Temple's inequality for a lattice exciton on a graph of seven sites and 16 bonds

The bonds ⟨ij⟩ are 1–2, 1–3, 1–4, 1–5, 1–6, 2–5, 2–6, 2–7, 3–5, 3–6, 3–7, 4–5, 4–6, 4–7, 5–7, 6–7. An electron hops with amplitude −t and a hole with −t′. They have energy U on the same site and V on bonded sites. Enclose the lowest eigenvalue E₀ for
  (a) t = 2; t′ = 4 on 1–5, 1–6, 5–7, 6–7 and 1 elsewhere; U = −6; V = −2
  (b) t = 2; t′ = 3; U = −4; V = 0

Bounds on energies and overlaps are rounded outwards (lower ones down, upper ones up). Percentages come from the rounded numbers as printed.

(a) Let ψ depend on the particles' sites, in the order named. No off-diagonal element is positive, so by Perron–Frobenius some ground state is nonnegative and has every symmetry. Up to the site permutations (1 5 7 6), (1 7), (2 3) and (2 4), the amplitudes (with their weights) are ψ₁ on [1,1] (4), ψ₂ on [1,2] (12), ψ₃ on [1,5] (8), ψ₄ on [1,7] (4), ψ₅ on [2,1] (12), ψ₆ on [2,2] (3), ψ₇ on [2,3] (6). The weight w counts the configurations that share an amplitude. H is symmetric for the squared norm Σ wψ², and ⟨H⟩ = Σ wψ(Hψ)/Σ wψ². On the amplitudes, H acts as
  (Hψ)₁ = −6ψ₁ − 3ψ₂ − 12ψ₃ − 6ψ₅
  (Hψ)₂ = −ψ₁ − 6ψ₂ − 2ψ₃ − ψ₄ − 2ψ₆ − 4ψ₇
  (Hψ)₃ = −6ψ₁ − 3ψ₂ − 2ψ₃ − 6ψ₄ − 6ψ₅
  (Hψ)₄ = −3ψ₂ − 12ψ₃ − 6ψ₅
  (Hψ)₅ = −2ψ₁ − 4ψ₃ − 2ψ₄ − 10ψ₅ − ψ₆ − 2ψ₇
  (Hψ)₆ = −8ψ₂ − 4ψ₅ − 6ψ₆
  (Hψ)₇ = −8ψ₂ − 4ψ₅

Delete row and column 3. What is left maps (3, 2, 2, 3, 3, 2) to (−42, −31, −24, −47, −46, −28), so none of its levels is below the smallest entry-by-entry ratio of the second vector to the first (Barta). By interlacing, the second level of these equations is at least β = −47/3. Then ⟨(H − E₀)(H − β)⟩ ≥ 0 gives E₀ ≥ ⟨H⟩ − σ²/(β − ⟨H⟩), for a state of variance σ² with ⟨H⟩ < β (Temple), while E₀ ≤ ⟨H⟩.

ψ = (4, 1, 3, 3, 3, 1, 1) has Hψ = (−81, −25, −69, −57, −59, −26, −20), and
  ⟨ψ|ψ⟩ = 64 + 12 + 72 + 36 + 108 + 3 + 6 = 301
  ⟨ψ|Hψ⟩ = −1296 − 300 − 1656 − 684 − 2124 − 78 − 120 = −6258
  ⟨Hψ|Hψ⟩ = 26244 + 7500 + 38088 + 12996 + 41772 + 2028 + 2400 = 131028
So ⟨H⟩ = −6258/301 = −894/43 ≤ −20.7906 and σ² = 131028/301 − (6258/301)² ≈ 3.0559. In terms of the three sums, Temple's bound is (β⟨ψ|Hψ⟩ − ⟨Hψ|Hψ⟩)/(β⟨ψ|ψ⟩ − ⟨ψ|Hψ⟩), so E₀ ≥ [−(47/3)·(−6258) − 131028]/[−(47/3)·301 + 6258] ≥ −21.3871.

ψ = (16, 5, 13, 11, 11, 6, 4) has Hψ = (−333, −111, −269, −237, −230, −120, −84), and
  ⟨ψ|ψ⟩ = 1024 + 300 + 1352 + 484 + 1452 + 108 + 96 = 4816
  ⟨ψ|Hψ⟩ = −21312 − 6660 − 27976 − 10428 − 30360 − 2160 − 2016 = −100912
  ⟨Hψ|Hψ⟩ = 443556 + 147852 + 578888 + 224676 + 634800 + 43200 + 42336 = 2115308
So ⟨H⟩ = −100912/4816 = −901/43 ≤ −20.9534 and σ² = 2115308/4816 − (100912/4816)² ≈ 0.1764. Then E₀ ≥ [−(47/3)·(−100912) − 2115308]/[−(47/3)·4816 + 100912] ≥ −20.9869. This state's squared overlap with the ground state is at least (β − ⟨H⟩)/(β − E₀) (Eckart), and so by the lower bound at least 0.993.

Hence −20.9869 ≤ E₀ ≤ −20.9534, a gap of 0.22% of the trial energy's depth below the best unsymmetrized configuration (at −6). Numerically (uncertified) E₀ ≈ −20.9633, so the lower bound has 70% of the slack.

(b) Now
  (Hψ)₁ = −4ψ₁ − 9ψ₂ − 10ψ₃ − 6ψ₅
  (Hψ)₂ = −3ψ₁ − 4ψ₂ − 6ψ₃ − 3ψ₄ − 2ψ₆ − 4ψ₇
  (Hψ)₃ = −5ψ₁ − 9ψ₂ − 5ψ₄ − 6ψ₅
  (Hψ)₄ = −9ψ₂ − 10ψ₃ − 6ψ₅
  (Hψ)₅ = −2ψ₁ − 4ψ₃ − 2ψ₄ − 6ψ₅ − 3ψ₆ − 6ψ₇
  (Hψ)₆ = −8ψ₂ − 12ψ₅ − 4ψ₆
  (Hψ)₇ = −8ψ₂ − 12ψ₅

Delete row and column 3. What is left maps (4, 3, 3, 4, 5, 4) to (−67, −59, −51, −77, −92, −72), so β = −59/3.

ψ = (4, 3, 3, 3, 3, 3, 3) has Hψ = (−91, −69, −80, −75, −71, −72, −60), and
  ⟨ψ|ψ⟩ = 64 + 108 + 72 + 36 + 108 + 27 + 54 = 469
  ⟨ψ|Hψ⟩ = −1456 − 2484 − 1920 − 900 − 2556 − 648 − 1080 = −11044
  ⟨Hψ|Hψ⟩ = 33124 + 57132 + 51200 + 22500 + 60492 + 15552 + 21600 = 261600
So ⟨H⟩ = −11044/469 ≤ −23.5479 and σ² = 261600/469 − (11044/469)² ≈ 3.2754. Then E₀ ≥ [−(59/3)·(−11044) − 261600]/[−(59/3)·469 + 11044] ≥ −24.3919.

ψ = (8, 6, 7, 7, 6, 6, 5) has Hψ = (−192, −143, −165, −160, −142, −144, −120), and
  ⟨ψ|ψ⟩ = 256 + 432 + 392 + 196 + 432 + 108 + 150 = 1966
  ⟨ψ|Hψ⟩ = −6144 − 10296 − 9240 − 4480 − 10224 − 2592 − 3600 = −46576
  ⟨Hψ|Hψ⟩ = 147456 + 245388 + 217800 + 102400 + 241968 + 62208 + 86400 = 1103620
So ⟨H⟩ = −46576/1966 ≤ −23.6907 and σ² = 1103620/1966 − (46576/1966)² ≈ 0.1017. Then E₀ ≥ [−(59/3)·(−46576) − 1103620]/[−(59/3)·1966 + 46576] ≥ −23.7161. This state's squared overlap with the ground state is at least 0.993.

Hence −23.7161 ≤ E₀ ≤ −23.6907, a gap of 0.13% of the trial energy's depth below the best unsymmetrized configuration (at −4). Numerically E₀ ≈ −23.6954, so the lower bound has 81% of the slack.